Eight particles with a power-law potential in two dimensions: the lowest level of each permutation symmetry

Eight particles of equal mass move in the two-dimensional continuum at zero total momentum, with H = Σpᵢ²/2m + Σv(rᵢⱼ) over 28 pairs and v(r) = r^(3/2). Units are ħ = m = 1. Functions of their positions are sorted by Young diagrams, from the symmetric [8] to the antisymmetric [1,1,1,1,1,1,1,1]. Bound the bottom E of the spectrum for each diagram with at most four rows. Which orderings follow?

Bounds and ranges are rounded outwards (lower ends down, upper ends up). Gaps come from the printed numbers.

Pairs. At zero total momentum H is the sum over pairs of ap² + v with a = 2/8 (Hall–Post), so an even pair is above that operator's lowest even level, and an odd pair above its lowest odd one. These are at least 1.040 and 1.928. On average, even pairs outnumber odd ones by the diagram's content, Σ(column − row).
Stars. H is also half the sum, over each choice of a central particle, of the others moving independently around it in ap² + v with a = 1/7 (Lévy-Leblond). They must fill its levels as if each column of the diagram were one kind of fermion. Let Fₙ be the sum of the lowest n states; labels such as 1p count the levels within a partial wave. A column of length n then contributes [(8 − n)Fₙ + nFₙ₋₁]/2. The lowest states are at or above 0.818 (1s), 1.517 (1p ×2) and 2.120 (2s).
diagram | content | even, odd pairs | pairs: E ≥
[8] | 28 | 28, 0 | 29.12
[7,1] | 20 | 24, 4 | 32.67
[6,2] | 14 | 21, 7 | 35.33
[6,1,1] | 12 | 20, 8 | 36.22
[5,3] | 10 | 19, 9 | 37.11
[5,2,1] | 7 | 17.5, 10.5 | 38.44
[5,1,1,1] | 4 | 16, 12 | 39.77
[4,4] | 8 | 18, 10 | 38.00
[4,3,1] | 4 | 16, 12 | 39.77
[4,2,2] | 2 | 15, 13 | 40.66
[4,2,1,1] | 0 | 14, 14 | 41.55
[3,3,2] | 0 | 14, 14 | 41.55
[3,3,1,1] | −2 | 13, 15 | 42.44
[3,2,2,1] | −4 | 12, 16 | 43.32
[2,2,2,2] | −8 | 10, 18 | 45.10
Stars beat pairs for none of these; for [2,2,2,2] they give 4 F₄ + 4 F₃ ≥ 39.29.

Upper bounds come from one determinant for each column, a product that has exactly that symmetry because the columns fill nested sets of oscillator orbitals, the lowest being exp(−r²/2s), filled in the order x, y, xx, xy, …. With Q quanta, their internal kinetic energy is (Q + 7)/2s, and their potential energy is a sum of Talmi integrals Iₖ, the means of v in the densities r²ᵏ exp(−r²/2s). As v is concave in r², any tangent α + λr² lies above it, and that solvable problem bounds E from the same side (envelope theory). The gap to the best lower bound is relative to the trial state's kinetic energy.
diagram | Q | ⟨V⟩ | s | E ≤ | envelope: E ≤ | gap
[8] | 0 | 28I₀ | 0.28 | 29.16 | 30.60 | 0.32%
[7,1] | 1 | 24I₀ + 4I₁ | 0.285 | 32.73 | 34.32 | 0.43%
[6,2] | 2 | (83/4)I₀ + (13/2)I₁ + (3/4)I₂ | 0.29 | 36.25 | 37.96 | 5.9%
[6,1,1] | 2 | 20I₀ + 8I₁ | 0.289 | 36.29 | 37.96 | 0.45%
[5,3] | 3 | (73/4)I₀ + (15/2)I₁ + (9/4)I₂ | 0.294 | 39.72 | 41.55 | 15%
[5,2,1] | 3 | 17I₀ + 10I₁ + I₂ | 0.293 | 39.79 | 41.55 | 7.9%
[5,1,1,1] | 4 | (31/2)I₀ + (45/4)I₁ − I₂ + (9/4)I₃ | 0.298 | 43.12 | 45.08 | 18%
[4,4] | 4 | (33/2)I₀ + 7I₁ + (9/2)I₂ | 0.298 | 43.14 | 45.08 | 28%
[4,3,1] | 4 | (59/4)I₀ + (21/2)I₁ + (11/4)I₂ | 0.297 | 43.24 | 45.08 | 19%
[4,2,2] | 4 | 14I₀ + 12I₁ + 2I₂ | 0.297 | 43.28 | 45.08 | 14%
[4,2,1,1] | 5 | (209/16)I₀ + (209/16)I₁ − (21/16)I₂ + (51/16)I₃ | 0.301 | 46.54 | 48.57 | 25%
[3,3,2] | 5 | 12I₀ + 12I₁ + 4I₂ | 0.3 | 46.71 | 48.57 | 26%
[3,3,1,1] | 6 | (91/8)I₀ + (107/8)I₁ − (7/8)I₂ + (33/8)I₃ | 0.304 | 49.92 | 52.02 | 35%
[3,2,2,1] | 6 | (83/8)I₀ + (117/8)I₁ − (3/8)I₂ + (27/8)I₃ | 0.303 | 50.00 | 52.02 | 31%
[2,2,2,2] | 8 | (489/64)I₀ + (255/16)I₁ − (37/32)I₂ + (63/16)I₃ + (105/64)I₄ | 0.309 | 56.60 | 58.81 | 47%

What follows. The bounds order 71 of the 105 pairs of diagrams, through chains of these steps: [8] is below [7,1]; [7,1] is below [6,2] and [6,1,1]; [6,2] and [6,1,1] are below [5,3], [5,2,1] and [4,4]; [5,3] is below [5,1,1,1], [4,3,1], [4,2,2], [4,2,1,1], [3,3,2] and [3,3,1,1]; [5,2,1] is below [4,2,2], [4,2,1,1], [3,3,2] and [3,3,1,1]; [5,1,1,1], [4,4], [4,3,1] and [4,2,2] are below [3,2,2,1] and [2,2,2,2]. Among them are [6,1,1] < [5,3] and [6,1,1] < [4,4], where neither diagram comes from the other by moving boxes downwards. The step from [8] to [7,1] costs between 3.51 and 3.61.